Randomly cut springs in a harmonic diamond chain: the zero-point energy

Atoms of mass 1 on the infinite diamond chain (each hub A is linked to the next through two B sites, which share a rung) have one displacement x each. An A site (1/3 of all) has 4 side bonds, and a B site has 2 side bonds and 1 rung bond. A bond costs ½K(x_i − x_j)², with K = 2 (side) and 1 (rung). Independently, with probability 1/3, each side bond is removed.
Bound the quantum ground-state energy per atom, e, with ħ = 1.

Bounds and ranges, including those in percent, are rounded outwards (lower ends down, upper ends up). Gaps and other percentages come from the printed bounds.

Let ξ = 1 or 0 be the factor on a side bond's stiffness, so that ξ_k = ⟨ξᵏ⟩ = 2/3 for every k ≥ 1. With D the force-constant matrix in mass-weighted coordinates, e = ½ tr √D per atom. This is 1.13535 to 1.13541 if every ξ = 1, and 0.23570 to 0.23571 if every ξ = 0. It is jointly concave in the ξ's and, as a trace norm, jointly convex in their square roots. By Jensen's inequality, the uniform crystal with ξ = 2/3 gives e ≤ 0.954, and that with ξ = 4/9 = ⟨√ξ⟩² gives e ≥ 0.808. Raising one ξ lowers D^(−1/2), and with it the slope of e in any other, so e is also concave in the probability. Two pure domains thus give e ≥ 2/3 × 1.13535 + 1/3 × 0.23570 ≥ 0.835.

At most μ₀ = 1 mode per atom can have ω > 0. The moments μ_k = tr Dᵏ per atom are sums over closed walks on the springs. Staying on one has the weight K(1/m_i + 1/m_j), and stepping to another at the same atom ±K/m. Using one side bond j times brings a factor ξ_j:
μ₁ = 2/3 + (16/3)ξ₁ = 38/9
μ₂ = 4/3 + (16/3)ξ₁ + (64/3)ξ₂ + (64/3)ξ₁² = 772/27
μ₃ = 8/3 + 16ξ₁ + 32ξ₂ + (256/3)ξ₃ + 256ξ₁ξ₂ + 64ξ₁³ = 6056/27
μ₄ = 16/3 + (128/3)ξ₁ + 96ξ₂ + 32ξ₁² + (512/3)ξ₃ + (512/3)ξ₁ξ₂ − (512/3)ξ₁³ + (1024/3)ξ₄ + (4096/3)ξ₁ξ₃ + 768ξ₂² + 1536ξ₁²ξ₂ + (512/3)ξ₁⁴ = 465488/243

Now 2e sums ω over the modes, and μ_k sums ω²ᵏ. By Hölder's inequality, e ≤ ½√(μ₀μ₁) ≤ 1.0275 and e ≥ ½√(μ₁³/μ₂) ≥ 0.8112. Polynomials that are nonnegative for ω ≥ 0 and have no odd power beyond ω, summed over the modes, do better:
(ω − 1.5)²(ω − 3)²(ω² + 9ω + 24.75) = ω⁶ − 27ω⁴ + 379.6875ω² − 820.125ω + 501.1875 ≥ 0, so 1640.25e ≤ 501.1875μ₀ + 379.6875μ₁ − 27μ₂ + μ₃, or e ≤ 0.9491.
ω(ω − 2)²(ω − 3)²(31ω³ + 310ω² + 1111ω + 1500) = 31ω⁸ − 842ω⁶ + 8623ω⁴ − 50004ω² + 54000ω ≥ 0, so 108000e ≥ 50004μ₁ − 8623μ₂ + 842μ₃ − 31μ₄, or e ≥ 0.8708.

Such polynomials with n double roots need the moments up to μ_2n, and the best roots are Gauss nodes. The moments are exact, from an expansion in the fluctuations of ξ with the listed number of terms.
n | μ_2n/μ_(2n−1) | terms | e ≥ | e ≤ | gap/upper bound | seconds from n − 1 to n
2 | 8.54 | 112 | 0.871 | 0.945 | 7.8% | 0.003
3 | 9.42 | 474 | 0.889 | 0.927 | 4.1% | 0.006
4 | 9.93 | 1818 | 0.8964 | 0.9196 | 2.5% | 0.009
5 | 10.3 | 6394 | 0.8998 | 0.9160 | 1.8% | 0.03
6 | 10.5 | 21550 | 0.9017 | 0.9138 | 1.3% | 0.1
8 | 10.8 | 230603 | 0.9036 | 0.9112 | 0.83% | 2
10 | 10.9 | 2334982 | 0.9045 | 0.9099 | 0.59% | 17
In all, 0.9045 ≤ e ≤ 0.9099.

The random mixture lies 8.2% to 9.0% above two pure domains. At other probabilities, with n = 9:
probability | μ₁ | μ₂ | e ≥ | e ≤ | excess over domains
0.1 | 82/15 | 3196/75 | 1.0701 | 1.0736 | 2.3% to 2.7%
0.25 | 14/3 | 100/3 | 0.9666 | 0.9717 | 6.1% to 6.8%
0.5 | 10/3 | 20 | 0.7666 | 0.7757 | 11.8% to 13.2%
0.75 | 2 | 28/3 | 0.52491 | 0.52733 | 13.9% to 14.5%
0.9 | 1.2 | 316/75 | 0.35738 | 0.35779 | 9.7% to 9.9%